The first electron miniband of a nonpolar GaN/AlGaN superlattice with four layers in 5.3 nm

At zero in-plane momentum, an electron's envelope u(z) has H = −(d/dz) p (d/dz) + V, with p = (38.1/m) meV nm² for a relative mass m. These model layers repeat without end:

layer | material | d (nm) | V (meV) | m
1 | Al0.5Ga0.5N | 0.8 | 850 | 0.26
2 | GaN | 1.5 | 0 | 0.2
3 | Al0.25Ga0.75N | 0.5 | 400 | 0.23
4 | GaN | 2.5 | 0 | 0.2

Enclose miniband 1 for all Bloch vectors, in meV.

All bounds are rounded outwards (lower ones down, upper ones up). Widths, gaps and percentages come from the printed bounds.

A free (Neumann) cut lets u jump, so it can only lower the levels. A hard (Dirichlet) one forces u = 0, and can only raise them. Neither leaves any dependence on the Bloch vector. Cutting all four interfaces leaves boxes with levels V + p(jπ/d)², from j = 0 if free and j = 1 if hard. Here p ≈ 146.54, 190.5, 165.65, 190.5 and pπ²/d² ≈ 2260, 836, 6540, 301. Rounded outwards, the free levels start 0, 0 and the hard ones 301, 836.

Cutting through the middles of layers 1 and 3 leaves two wells.

between layers | lowest free levels ≥ | lowest hard levels ≤
1 and 3 | 143.3 | 399.2
3 and 1 | 82.2, 404.6 | 186.7, 750.3

Sorted, these put miniband 1 in [82.2, 186.7] and miniband 2 above 143.3, which doesn't separate them.

Each level is certified by a count. A layer's solution with end values u and w gives ⟨H − E⟩ = a(u² + w²) − 2buw, where q = √(|E − V|/p), a = pq cot qd and b = pq/sin qd (hyperbolic if E < V). Adding these forms gives an exact Schur complement, a cyclic matrix in which neighbouring interfaces couple by −b (the last by +b if u is antiperiodic). So the levels below E number Σ ⌊qd/π⌋, over layers with E > V, plus that matrix's negative pivots (Wittrick–Williams).

By Floquet theory the bottom of miniband 1 is the first periodic level. At E = 99.7, with p and q unrounded in the later columns:

layer | E − V | q | qd | a | b
1 | −750.3 | 2.2628 | 1.810 | 349.826 | 111.491
2 | 99.7 | 0.7234 | 1.085 | 72.739 | 155.833
3 | −300.3 | 1.3464 | 0.673 | 379.905 | 307.542
4 | 99.7 | 0.7234 | 1.809 | −33.403 | 141.805

From the interface before layer 1, the diagonal is 316.423, 422.565, 452.644, 346.502 and the corner entry −141.805. These rounded entries have pivots 316, 383, 389, 0.32, of the same signs as the exact ones, so the count is 0 + 0 = 0 and the bottom is above 99.7.

The top of miniband 1 is the first antiperiodic level. At E = 117:

layer | E − V | q | qd | a | b
1 | −733 | 2.2365 | 1.789 | 346.56 | 112.67
2 | 117 | 0.7837 | 1.176 | 62.29 | 161.77
3 | −283 | 1.3071 | 0.654 | 377.18 | 308.85
4 | 117 | 0.7837 | 1.959 | −61.09 | 161.31

From the interface before layer 1, the diagonal is 285.47, 408.85, 439.47, 316.09 and the corner entry 161.31. These rounded entries have pivots 285, 364, 368, −0.32, of the same signs as the exact ones, so the count is 0 + 1 = 1 and the top is below 117.

Bisecting on the same count gives the levels for each choice of cut:

cut at | bottom ≥ | top ≤ | excess over the last row's width | time
every interface | 0 | 301 | 1653% | –
every barrier | 82.2 | 186.7 | 509% | 0.2 s
middle of layer 1 only | 98.8 | 118.5 | 15% | 62 ms on average
middle of layer 2 only | 88.6 | 129.0 | 135% | –
middle of layer 3 only | 87.9 | 167.2 | 362% | –
middle of layer 4 only | 87 | 204 | 581% | –
no cut | 99.76 | 116.93 | – | 52 ms

The free cut in layer 3 loses about 12 at the bottom. Adding γu² just after it and subtracting γu² just before it changes nothing in the uncut crystal, but makes the bound 95.71 at γ = 29, 99.76 at γ = 59 and 59.49 at γ = 120 meV nm. These γ are chosen from the uncut crystal's edge state, as about half, once and twice its p(du/dz)/u ≈ 58.8 there.

With no cut, the bottom is also at most 99.77 and the top at least 116.92, so the width lies in [17.15, 17.17]. Miniband 2 starts in [230.67, 230.68], so the gap above lies in [113.74, 113.76].